Temple's inequality by Wick ordering in three dimensions

A particle in three dimensions has H = −∇² + V with V = x⁴/5 + x²z²/2 + y⁴/10 + x²y/2 + 4x² + 4y² − yz + z² (ħ²/2m = 1). E₀ is its lowest energy. Enclose E₀ from the mean and variance of H in a Gaussian.

Bounds are rounded outwards (lower ones down, upper ones up), and energy variances are rounded up. Gaps and percentages come from the rounded numbers as printed.

The ground state is unchanged by every reversal of coordinates that keeps V; let E₁ be the next such level. With V₀ = 4x² + 121y²/36 + 25z²/36,
  V − V₀ = (1/5)(x² + 5y/4 − 5z/6 − 5/12)² + (1/10)(y² − 35/36)² + (1/2)(xz + x/3)² + x²/9 + (25/48)(y − 14z/25 + 1/5)² + (1/300)(z − 10/3)² − 485/2592
V₀'s first such excited state is the one that grows as z times its Gaussian, at 2 + 11/6 + 5/6 + 5/3 = 19/3, so E₁ ≥ 19/3 − 485/2592 > 61/10 = ρ. If E₁ ≥ ρ, then (H − E₀)(H − ρ) ≥ 0, so a state of mean energy η < ρ and variance σ² gives Temple's bounds η − σ²/(ρ − η) ≤ E₀ ≤ η.

If a Gaussian φ² gives x the variance α, the Wick powers :x²: = x² − α, :x³: = x³ − 3αx and :x⁴: = x⁴ − 6αx² + 3α² are orthogonal, with ⟨(:xⁿ:)²⟩ = n!αⁿ. Mixed powers are their products. In them, the constant term of Hφ/φ is η and the rest gives σ².

Take φ = e^(−x² − y² − z²/2), with variances (1/4, 1/4, 1/2). Then
  Hφ/φ = x⁴/5 + x²z²/2 + y⁴/10 + x²y/2 − yz + 5
    = (1/5):x⁴: + (1/2):x²z²: + (1/10):y⁴: + (1/2):x²y: + (11/20):x²: + (3/20):y²: − :yz: + (1/8):z²: + (1/8):y: + 819/160
  σ² = (1/5)²(3/32) + (1/2)²(1/16) + (1/10)²(3/32) + (1/2)²(1/32) + (11/20)²(1/8) + (3/20)²(1/8) + (1/8) + (1/8)²(1/2) + (1/8)²(1/4) ≤ 0.206
with 61% of that from :yz:. So η = 819/160 and E₀ ≥ 819/160 − 0.206/(61/10 − 819/160) > 4.908.

Take φ = e^(−13x²/12 − y² − z²/2), with variances (3/13, 1/4, 1/2). Then
  Hφ/φ = x⁴/5 + x²z²/2 + y⁴/10 + x²y/2 − 25x²/36 − yz + 31/6
    = (1/5):x⁴: + (1/2):x²z²: + (1/10):y⁴: + (1/2):x²y: − (98/585):x²: + (3/20):y²: − :yz: + (3/26):z²: + (3/26):y: + 414913/81120
  σ² = (1/5)²(1944/28561) + (1/2)²(9/169) + (1/10)²(3/32) + (1/2)²(9/338) + (98/585)²(18/169) + (3/20)²(1/8) + (1/8) + (3/26)²(1/2) + (3/26)²(1/4) ≤ 0.165
with 76% of that from :yz:. So η = 414913/81120 and E₀ ≥ 414913/81120 − 0.165/(61/10 − 414913/81120) > 4.947.

So 4.947 ≤ E₀ ≤ 5.115, a gap of 3.3% of the zero-point energy. Numerically (uncertified) E₀ ≈ 5.0908. On the same scale the lower bounds 4.908 and 4.947 miss it by 3.6% and 2.8%, and the upper bounds 5.119 and 5.115 by 0.55% and 0.48%.